Bounds on the lowest ²Σ⁺ and ⁴Π levels of CHeH⁶⁺ (line with spacings R and 3R/2, R = 0.8 bohr)

Three electrons move in the continuum around fixed nuclei: C, H and He lie on a line in that order, with spacings R and 3R/2, where R = 0.8. In atomic units Ĥ = h₁ + h₂ + h₃ + 1/r₁₂ + 1/r₁₃ + 1/r₂₃, with h = −∇²/2 − 6/r_C − 1/r_H − 2/r_He. Energies omit the nuclear repulsion, 6/0.8 + 2/1.2 + 12/2 ≈ 15.167. The point group is C∞v, of whose rotations about the z axis only multiples of 45° are used to sort the states. In each of the sectors ²Σ⁺ (totally symmetric) and ⁴Π (transforming like x), the levels are E₀ ≤ E₁ ≤ …, with each multiplet counted once. Enclose E₀.

Bounds are rounded outwards (lower ones and ρ down, upper ones up). Percentage gaps come from the printed numbers.

The simplest bound unites the centres. With the hydrogen-like g_A = −∇²/2 − 9/r_A, h = (2/3)g_C + (1/9)g_H + (2/9)g_He, so dropping the repulsion and filling each g's shells gives at least −91.125 for doublets (1s² 2s) and −60.75 for quartets (1s 2s 2p). The states of h below −2.61 are counted by the eigenvalues above 1 of its Birman–Schwinger kernel. Expanding that in 1518 Sturmians, with a bound on the rest, shows that eigenvalue number 19 is at most 0.959, so there are only 18: 8×σ + 4×π + δ. Gaussian orbitals |i⟩ approximate those, and 7×σ + 3×π + δ more allow for correlation. Bounds on their residuals prove h ≥ Σ eᵢ|i⟩⟨i| − 2.61(1 − P), where P projects on all 33. These are the main ones used below, with their radius about the centre of charge, their mean inverse distance from each kind of centre (which shows where they sit) and their e:

orbital | √⟨r²⟩ | ⟨1/r_C⟩ | ⟨1/r_H⟩ | ⟨1/r_He⟩ | e
1σ | 0.600 | 6.00 | 1.26 | 0.50 | −20.262
2σ | 0.741 | 1.48 | 2.08 | 0.79 | −7.763
1π | 0.964 | 1.55 | 1.07 | 0.51 | −6.508
3σ | 1.28 | 1.55 | 0.79 | 0.44 | −6.064
4σ | 1.5 | 0.76 | 0.96 | 1.99 | −5.665
2π | 1.5 | 0.78 | 0.87 | 0.72 | −4.025
5σ | 1.7 | 0.79 | 0.99 | 0.55 | −3.771
1δ | 1.6 | 0.76 | 0.71 | 0.47 | −3.525

Without repulsion a configuration has its bare energy, the sum of its e. Bazley's projection restores part of the repulsion: by Cauchy–Schwarz, 1/r₁₂ is at least the operator that is (Q r₁₂ Q)⁻¹ on a set Q of orbital pairs and 0 elsewhere. One use of it is to split Ĥ into pairs, as half the sum of hᵢ + hⱼ + 2/rᵢⱼ. Each term is then above −25.839 (³Σ⁺) as a triplet and −34.039 (¹Σ⁺) as a singlet. That gives (3/4)(−25.839 − 34.039) ≥ −44.909 for doublets, which have on average 3/2 pairs of each kind, and (3/2)(−25.839) ≥ −38.759 for quartets, whose three pairs are all triplets. With the three projected repulsions kept together, a state with an electron outside P is only known to lie above the other two electrons' bound plus that electron's −2.61. That is a ceiling on the bounds, at −37.183 − 2.61 = −39.793 for doublets and −26.854 − 2.61 = −29.464 for quartets. With all pairs in Q, the sectors with the lowest bounds are:

sector | lowest configuration | bare | configurations | E₀ ≥
²Σ⁺ | (1σ)² 2σ | −20.262 − 20.262 − 7.763 = −48.287 | 2013 | −42.720
²Π | (1σ)² 1π | −20.262 − 20.262 − 6.508 = −47.032 | 2394 | −41.165
²Δ | (1σ)² 1δ | −20.262 − 20.262 − 3.525 = −44.049 | 1391 | ceiling
⁴Π | 1σ 2σ 1π | −20.262 − 7.763 − 6.508 = −34.533 | 1120 | −31.240
⁴Σ⁺ | 1σ 2σ 3σ | −20.262 − 7.763 − 6.064 = −34.089 | 827 | −31.152
⁴Σ⁻ | 1σ (1π)² | −20.262 − 6.508 − 6.508 = −33.278 | 507 | −29.779
⁴Δ | 1σ 2σ 1δ | −20.262 − 7.763 − 3.525 = −31.550 | 625 | ceiling
⁴Φ | 1σ 1π 1δ | −20.262 − 6.508 − 3.525 = −30.295 | 259 | ceiling

The next bare energies in ²Σ⁺ are (1σ)² 3σ at −46.588, (1σ)² 4σ at −46.189 and (1σ)² 5σ at −44.295. The next bare energies in ⁴Π are 1σ 1π 3σ at −32.834, 1σ 1π 4σ at −32.435 and 1σ 2σ 2π at −32.050. With Q limited to pairs of the lowest orbitals (35 s in all), the ceiling and the first two levels' bounds are:

orbitals | ²Σ⁺ ceiling | E₀ ≥ | E₁ ≥ | ⁴Π ceiling | E₀ ≥ | E₁ ≥
2 | −40.360 | −43.815 | −43.416 | −29.594 | −33.493 | −32.836
4 | −40.353 | −43.808 | −43.409 | −29.594 | −31.676 | −31.513
5 | −40.310 | −43.366 | −43.346 | −29.584 | −31.504 | −31.271
8 | −40.291 | −43.325 | −42.072 | −29.552 | −31.469 | −30.220
12 | −40.277 | −43.288 | −42.008 | −29.532 | −31.441 | −30.200
18 | −40.261 | −43.268 | −41.979 | −29.528 | −31.403 | −30.005
25 | −40.170 | −43.144 | −41.849 | −29.499 | −31.324 | −29.928
33 | −39.793 | −42.720 | −41.424 | −29.464 | −31.240 | −29.857

For a normalized ψ of K symmetrized correlated Gaussians, λ = ⟨Ĥ⟩ is an upper bound and r = (Ĥ − λ)ψ is the residual. If λ < ρ ≤ E₁, then (Ĥ − E₀)(Ĥ − ρ) ≥ 0, which gives Temple's E₀ ≥ λ − ‖r‖²/(ρ − λ). Even with half its kinetic energy, h is certified to stay above −42. So with T the electrons' kinetic energy and any s > 0, Ĥ + c ≥ (T + s)/2 for c = 126 + s/2. Dividing the product by Ĥ + c discounts the residual's short wavelengths, and gives the weighted bound E₀ ≥ λ − μ(ρ + c)/(ρ − λ) for a certified μ ≥ 2⟨r|(T + s)⁻¹|r⟩. Both norms are rounded up far enough to cover the rounding of λ.

²Σ⁺ has ρ = −41.43, s = 50 and c = 151:

K | λ | ‖r‖² | μ | Temple's bound | weighted bound | seconds
4 | −41.930 | 400 | 0.417 | −842.0 | −133.312 | 0.1
8 | −42.209 | 222 | 0.220 | −327.2 | −73.154 | 0.3
16 | −42.349 | 223 | 0.130 | −285.1 | −57.849 | 0.7
32 | −42.419 | 137 | 0.0432 | −181.0 | −47.206 | 2.2
64 | −42.439 | 70.5 | 0.0113 | −112.4 | −43.667 | 7.8
128 | −42.443 | 34.8 | 0.00218 | −76.8 | −42.679 | 31
256 | −42.4447 | 19.0 | 0.000336 | −61.2 | −42.4810 | 130

In the last row ρ − λ = 1.0147, so the weighted bound subtracts 0.000336·109.57/1.0147 ≤ 0.0363.

⁴Π has ρ = −29.857, s = 50 and c = 151 (its Gaussians also reach ⁴Φ, which Bazley's bound puts above −29.464):

K | λ | ‖r‖² | μ | Temple's bound | weighted bound | seconds
4 | −30.659 | 278 | 0.391 | −377.3 | −89.720 | 0.3
8 | −30.936 | 215 | 0.245 | −230.2 | −58.443 | 1
16 | −31.098 | 152 | 0.128 | −153.6 | −43.594 | 2.6
32 | −31.172 | 91.6 | 0.0438 | −100.9 | −35.208 | 7.5
64 | −31.196 | 52.6 | 0.0155 | −70.5 | −32.599 | 22
128 | −31.204 | 27.6 | 0.00381 | −51.7 | −31.547 | 65
256 | −31.2061 | 13.7 | 0.000826 | −41.4 | −31.2803 | 260

In the last row ρ − λ = 1.3491, so the weighted bound subtracts 0.000826·121.143/1.3491 ≤ 0.0742.

Here are the lower bounds together. In brackets is each one's gap to the best upper bound, relative to the ionization energy (the ion's ground energy, from a separate trial function, less this level's upper bound: −36.927 + 42.444 = 5.517 for ²Σ⁺) and the mean electron repulsion (3.017 for ⁴Π).

method | ²Σ⁺ | ⁴Π
united centres | −91.125 (882%) | −60.75 (979%)
bare | −48.287 (106%) | −34.533 (110%)
pairs | −44.909 (45%) | −38.759 (250%)
Bazley, 33 orbitals | −42.720 (5.0%) | −31.240 (1.1%)
Temple | −61.2 (340%) | −41.4 (338%)
weighted | −42.4810 (0.66%) | −31.2803 (2.5%)
E₀ ∈ | [−42.4810, −42.4447] | [−31.240, −31.2061]

⁴Π − ²Σ⁺ is in [11.2047, 11.2749], and the first row whose bound on ⁴Π proves that order is "bare". Adding at least 15.166 for the centres puts ²Σ⁺ above −27.315, at least 7.032 above separated ground-state C⁴⁺ + He⁺ + H⁺ (at most −(6 − 5/16)² − 2 ≤ −34.347, by a screened 1s² trial function). Adding at least 15.166 for the centres puts ⁴Π above −16.074, at least 4.426 above separated ground-state C⁵⁺ + He⁺ + H (−18 − 2 − 1/2 = −20.5). The lowest doublet is ²Σ⁺, as the same methods give ²Π ≥ −41.165 and at least −39.793 in every other sector. The lowest quartet is ⁴Π, as the same methods give ⁴Σ⁺ ≥ −31.152, ⁴Σ⁻ ≥ −29.779 and at least −29.464 in every other sector. The last trial functions have these means, which are not bounds (Σ runs over the electrons or their pairs, and equivalent centres are averaged):

state | kinetic energy | r₁₂ | Σ1/rᵢⱼ | Σ1/r_C | Σ1/r_H | Σ1/r_He
²Σ⁺ | 35.088 | 1.03 | 5.282 | 12.363 | 4.202 | 2.218
⁴Π | 24.645 | 1.23 | 3.017 | 8.453 | 4.082 | 2.036